Ising model on the hcp lattice, with J₁, J₁′, J₂, J₄ and h

The infinite hcp lattice consists of the integer points (x, y, z) with x − y ≡ 0 mod 3 for even z and x − y ≡ 1 mod 3 for odd z, with metric R² = x² + xy + y² + 2z². Each site has a spin σ = ±1, and H = Σ J σᵢσⱼ − Σ h σᵢ, counting each pair once, with couplings labelled by symmetry class.

class | R² | example | pairs per site
1 | 3 | (0,0,0) to (1,1,0), Δz = 0 | 3
1′ | 3 | (0,0,0) to (1,0,1), Δz = ±1 | 3
2 | 6 | (0,0,0) to (0,2,1) | 3
4 | 9 | (0,0,0) to (2,1,1), Δz = ±1 | 6

Bound the ground-state energy per site, E₀, for (J₁, J₁′, J₂, J₄, h) = (6, 3, −2, −2, 22), (10, 9, 2, −4, 2), (4, 2, 3, 1, 45) and (3, 2, 1, 1, 14).

With spatial averages M = ⟨σ⟩ and C = ⟨σᵢσⱼ⟩, the energy per site is E = 3J₁C₁ + 3J₁′C₁′ + 3J₂C₂ + 6J₄C₄ − hM. An inequality that holds in every state of a small cluster can be averaged over all the cluster's symmetry images. That makes it a linear constraint on these moments in any configuration, periodic or not. Below, a, b, c, … are the values on a cluster's sites, in order, and brackets give the classes of their pairs. Each step adds a constraint that the last optimum violates, and minimizes E again. The steps were picked from a wider search, with the final certificate known.

For (6, 3, −2, −2, 22), E = −22M + 18C₁ + 9C₁′ − 6C₂ − 12C₄. Term by term, E ≥ −67 at the moments (M, C₁, C₁′, C₂, C₄) = (1, −1, −1, 1, 1).
On the pair a (0,0,0), b (1,1,0) [in class 1], L₁ = ⟨(1−a)(1−b)⟩ = 1 − 2M + C₁ ≥ 0. It was −2 at the last optimum; now linear programming gives E ≥ −45 at (0, −1, −1, 1, 1).
On the right triangle a (0,0,0), b (2,1,1), c (0,2,1) [bc in class 1; ac in 2; ab in 4], ⟨(b+c−a)²⟩ = 3 + 2C₁ − 2C₂ − 2C₄ ≥ 1, as the sum is odd, so L₂ = 1 + C₁ − C₂ − C₄ ≥ 0. It was −2; now E ≥ −33 at (0, −1, −1, −1, 1).
On (0,0,0), (−1,2,0), (2,1,1) [ab in 1; ac, bc in 4], (a+b−c)² ≥ 1 gives L₃ = 1 + C₁ − 2C₄ ≥ 0. It was −2; now E ≥ −31 at (1, 1, −1, 1, 1).
On (0,0,0), (1,0,1) [in class 1′], L₄ = ⟨(1−a)(1−b)⟩ = 1 − 2M + C₁′ ≥ 0. It was −2; now E ≥ −27 at (0, −1, −1, 0, 0).
On (0,0,0), (1,1,0), (−1,2,0) [all pairs in class 1], (a+b+c)² ≥ 1 gives L₅ = 1 + 3C₁ ≥ 0. It was −2; now E ≥ −67/3 at (1/3, −1/3, −1/3, 1/3, 1/3).
On the regular tetrahedron a (2,−1,0), b (0,0,0), c (1,1,0), d (1,0,1) [ab, ac, bc in 1; ad, bd, cd in 1′], ⟨(a+b+c+d−1)²⟩ = 5 − 8M + 6C₁ + 6C₁′ ≥ 1, so L₆ = 2 − 4M + 3C₁ + 3C₁′ ≥ 0. It was −4/3; now E ≥ −20 at (1/2, 0, 0, 1/2, 1/2).
On the tetrahedron a (0,0,0), b (0,3,0), c (1,0,1), d (−1,1,1) [cd in 1; ac, ad in 1′; bc, bd in 4; ab in a further class 4′, with R² = 9], ⟨(a−b+c+d−1)²⟩ = 5 − 4M + 2C₁ + 4C₁′ − 4C₄ − 2C₄′ ≥ 1, so 2 − 2M + C₁ + 2C₁′ − 2C₄ − C₄′ ≥ 0. On the tetrahedron a (2,−1,0), b (0,0,0), c (3,0,0), d (0,2,1) [ab, ac in 1; bd in 2; ad, cd in 4; bc in 4′], ⟨(a+b+c−d−1)²⟩ = 5 − 4M + 4C₁ − 2C₂ − 4C₄ + 2C₄′ ≥ 1, so 2 − 2M + 2C₁ − C₂ − 2C₄ + C₄′ ≥ 0. Adding these two cancels C₄′ and leaves L₇ = 4 − 4M + 3C₁ + 2C₁′ − C₂ − 4C₄ ≥ 0. It was −1/2; now E ≥ −19 at (1/2, 0, 0, 2/3, 1/3).
The certificate is E + 19 = (7/2)L₁ + 4L₂ + (1/2)L₄ + (3/2)L₆ + 2L₇, in which no term is negative. From above, a search of periodic cells suggests σ = −1 only where y + 2z ≡ 0 mod 4 (8-site cell). Per cell 12 of 24, 12 of 24, 4 of 24 and 16 of 48 pairs are antiparallel, which matches the optimum, so E₀ = −19.
Relative to the ordering energy (a uniformly random configuration’s energy minus this one’s), 19, the gap went 253%, 137%, 74%, 63%, 42%, 18%, 5.3%, 0, and dropping one constraint reopens it to 25% (L₁), 11% (L₂), 0.96% (L₄), 11% (L₆) or 5.3% (L₇). As C₂ = 2/3 + (1/12)L₁ − (4/3)L₂ − (11/12)L₄ + (1/12)L₆ + (1/3)L₇, any configuration within ε of E₀ has 2/3 − (11/6)ε ≤ C₂ ≤ 2/3 + (1/6)ε.

For (10, 9, 2, −4, 2), E = −2M + 30C₁ + 27C₁′ + 6C₂ − 24C₄. With L₁ to L₇, E ≥ −50 at (−1/2, −1/3, −1, −1, 1/3).
On (0,0,0), (1,1,0), (1,0,1) [ab in 1; ac, bc in 1′], (a+b+c)² ≥ 1 gives L₈ = 1 + C₁ + 2C₁′ ≥ 0. It was −4/3; now E ≥ −33 at (0, −1/3, −1/3, −1, 1/3).
On (0,0,0), (1,1,0), (0,2,1) [ab in 1; bc in 1′; ac in 2], (a+b+c)² ≥ 1 gives L₉ = 1 + C₁ + C₁′ + C₂ ≥ 0. It was −2/3; now E ≥ −29 at (0, −1/3, −1/3, −1/3, 1/3).
On a (0,0,0), b (1,1,0), c (−1,2,0), d (1,0,1), e (0,2,1) [ab, ac, bc, de in 1; ad, bd, be, ce in 1′; ae, cd in 2], ⟨(a+b+c+d+e)²⟩ = 5 + 8C₁ + 8C₁′ + 4C₂ ≥ 1, so L₁₀ = 1 + 2C₁ + 2C₁′ + C₂ ≥ 0. It was −2/3; now E ≥ −27 at (0, 1, −1, −1, 1).
On a (0,0,0), b (1,1,0), c (−1,2,0), d (0,3,0), e (1,0,1), f (−1,1,1), g (2,1,1), k (0,2,1), add these lines, whose means follow the arrows:
  2(ac + ef) − (bc + bd + ek + gk) → 0, in class 1
  2(ae + af + cf) + be + bg + ck + dk → 10C₁′
  −2dg → −2C₂
  −2(ag + cg + de + df) → −8C₄
Over 2⁸ states the least sum is −8, so L₁₁ = 4 + 5C₁′ − C₂ − 4C₄ ≥ 0. It was −4; now E ≥ −178/7 at (1/14, −1/7, −3/7, 1/7, 3/7).
On the regular octahedron a (0,0,0), b (1,1,0), c (−1,2,0), d (1,0,1), e (−1,1,1), f (0,2,1) [ab, ac, bc, de, df, ef in 1; ad, ae, bd, bf, ce, cf in 1′; af, be, cd in 2], ⟨(a+b+c+d+e+f−1)²⟩ = 7 − 12M + 12C₁ + 12C₁′ + 6C₂ ≥ 1, so L₁₂ = 1 − 2M + 2C₁ + 2C₁′ + C₂ ≥ 0. It was −1/7; now E ≥ −177/7 at (0, −1/7, −3/7, 1/7, 3/7).
The certificate is E + 177/7 = (78/7)L₃ + 6L₈ + (38/7)L₁₀ + (3/7)L₁₁ + L₁₂. Take σ = −1 only where 2x − 4y + 7z ≡ 0, 1, 3, 7, 8, 10, 13 mod 14 (14-site cell). Per cell 24 of 42, 30 of 42, 18 of 42 and 24 of 84 pairs are antiparallel, which matches the optimum, so E₀ = −177/7.
Relative to the ordering energy, 177/7, the gap went 98%, 31%, 15%, 6.8%, 0.56%, 0, and dropping one constraint reopens it to 42% (L₃), 2.6% (L₈), 12% (L₁₀), 6.8% (L₁₁) or 0.56% (L₁₂). The simpler choice of σ = −1 only where y + 2z ≡ 0, 1 mod 4 (8-site cell) has moments (0, −1/3, −1/3, 1/3, 1/3), so the certificate's nonzero term is L₁₁ = 2/3, and it lies (3/7)·(2/3) = 2/7 above the lower bound.

For (4, 2, 3, 1, 45), E = −45M + 12C₁ + 6C₁′ + 9C₂ + 6C₄. With L₁ to L₁₂, E ≥ −42 at (1, 1, 1, −1, −1).
On (0,0,0), (0,2,1) [in class 2], L₁₃ = ⟨(1−a)(1−b)⟩ = 1 − 2M + C₂ ≥ 0. It was −2; now E ≥ −57/2 at (1/2, 0, 0, 0, −1).
On (0,0,0), (2,1,1) [in class 4], L₁₄ = ⟨(1−a)(1−b)⟩ = 1 − 2M + C₄ ≥ 0. It was −1; now E ≥ −45/2 at (1/2, 0, 0, 0, 0).
On a (2,−1,0), b (0,0,0), c (1,1,0), d (2,1,1), e (0,2,1) [ab, ac, bc, de in 1; cd, ce in 1′; ad, be in 2; ae, bd in 4], ⟨(a+b+c+d+e−2)²⟩ = 9 − 20M + 8C₁ + 4C₁′ + 4C₂ + 4C₄ ≥ 1, so L₁₅ = 2 − 5M + 2C₁ + C₁′ + C₂ + C₄ ≥ 0. It was −1/2; now E ≥ −102/5 at (3/5, 1/5, 1/5, 1/5, 1/5).
On the sites of L₁₁, add:
  −2(a + f) − 4(b + c + d + e + g + k) → −28M
  ac + bc + bd + cd + ef + eg + ek + gk → 8C₁
  be + bg + bk + ck + dk − af → 4C₁′
  ak + bf + ce + dg → 4C₂
  ag + cg + de + df → 4C₄
Over 2⁸ states the least sum is −12, so L₁₆ = 3 − 7M + 2C₁ + C₁′ + C₂ + C₄ ≥ 0. It was −1/5; now E ≥ −39/2 at (1/2, 0, 0, 0, 1/2).
The certificate is E + 39/2 = 3L₁₃ + (3/2)L₁₅ + (9/2)L₁₆. Take σ = −1 only where x + y + 4z ≡ 0, 3 mod 8 (16-site cell). Per cell 24 of 48, 16 of 48, 24 of 48 and 40 of 96 pairs are antiparallel, and the moments are (1/2, 0, 1/3, 0, 1/6), so E₀ = −39/2.
Relative to the ordering energy, 39/2, the gap went 115%, 46%, 15%, 4.6%, 0, and dropping one constraint reopens it to 21% (L₁₃), 4.3% (L₁₅) or 4.6% (L₁₆). The simpler choice of σ = −1 only where 2x + 3z ≡ 1 mod 6 (6-site cell) has moments (2/3, 1/3, 1/3, 1/3, 1/3), so the certificate's nonzero term is L₁₅ = 1/3, and it lies (3/2)·(1/3) = 1/2 above the lower bound.

For (3, 2, 1, 1, 14), E = −14M + 9C₁ + 6C₁′ + 3C₂ + 6C₄. With L₁ to L₁₆, E ≥ −10 at (0, −1/3, −1/3, 1/3, −1).
On a (2,−1,0), b (0,0,0), c (1,1,0), d (−1,2,0), e (0,3,0), f (0,−1,1), g (1,0,1), k (−1,1,1), l (2,1,1), m (0,2,1), add:
  −2(a + b + e + f + l + m) − 3(c + d + g + k) → −24M
  2(cd + de + fk + gk) + ab + ac + bc + bd + ce + fg + gl + gm + km + lm → 18C₁
  2(cg + dk) + ag + bf + bg + bk + cl + cm + dm + em → 12C₁′
  2(ck + dg) + al + bm → 6C₂
  2(cf + df + eg + ek) + ak + am + bl + dl → 12C₄
Over 2¹⁰ states the least sum is −12, so L₁₇ = 2 − 4M + 3C₁ + 2C₁′ + C₂ + 2C₄ ≥ 0. It was −4/3; now E ≥ −88/13 at (5/13, −3/13, 1/13, 7/13, −3/13).
On a (0,0,0), b (1,1,0), c (−1,2,0), d (0,−1,1), e (1,0,1) [ab, ac, bc, de in 1; ad, ae, be in 1′; ce in 2; bd, cd in 4], ⟨(a+b+c+d+e−2)²⟩ = 9 − 20M + 8C₁ + 6C₁′ + 2C₂ + 4C₄ ≥ 1, so L₁₈ = 4 − 10M + 4C₁ + 3C₁′ + C₂ + 2C₄ ≥ 0. It was −6/13; now E ≥ −20/3 at (1/3, −1/3, 1/3, 1/3, −1/3).
The certificate is E + 20/3 = (2/9)L₁₄ + (2/9)L₁₅ + (23/9)L₁₇ + (2/9)L₁₈. Take σ = −1 only where 2x + 3z ≡ 0, 2 mod 6 (6-site cell). Per cell 6 of 18, 12 of 18, 12 of 18 and 24 of 36 pairs are antiparallel, and the moments are (1/3, 1/3, −1/3, −1/3, −1/3), so E₀ = −20/3.
Relative to the ordering energy, 20/3, the gap went 50%, 1.5%, 0, and dropping one constraint reopens it to 2.9% (L₁₄), 0.91% (L₁₅), 50% (L₁₇) or 1.5% (L₁₈). The simpler choice of σ = −1 only where z ≡ 1 mod 2 (2-site cell) has moments (0, 1, −1, −1, −1), so the certificate's nonzero terms are L₁₅ = 1 and L₁₈ = 2, and it lies (2/9)·1 + (2/9)·2 = 2/3 above the lower bound.

The searches whose results were kept took 2 s.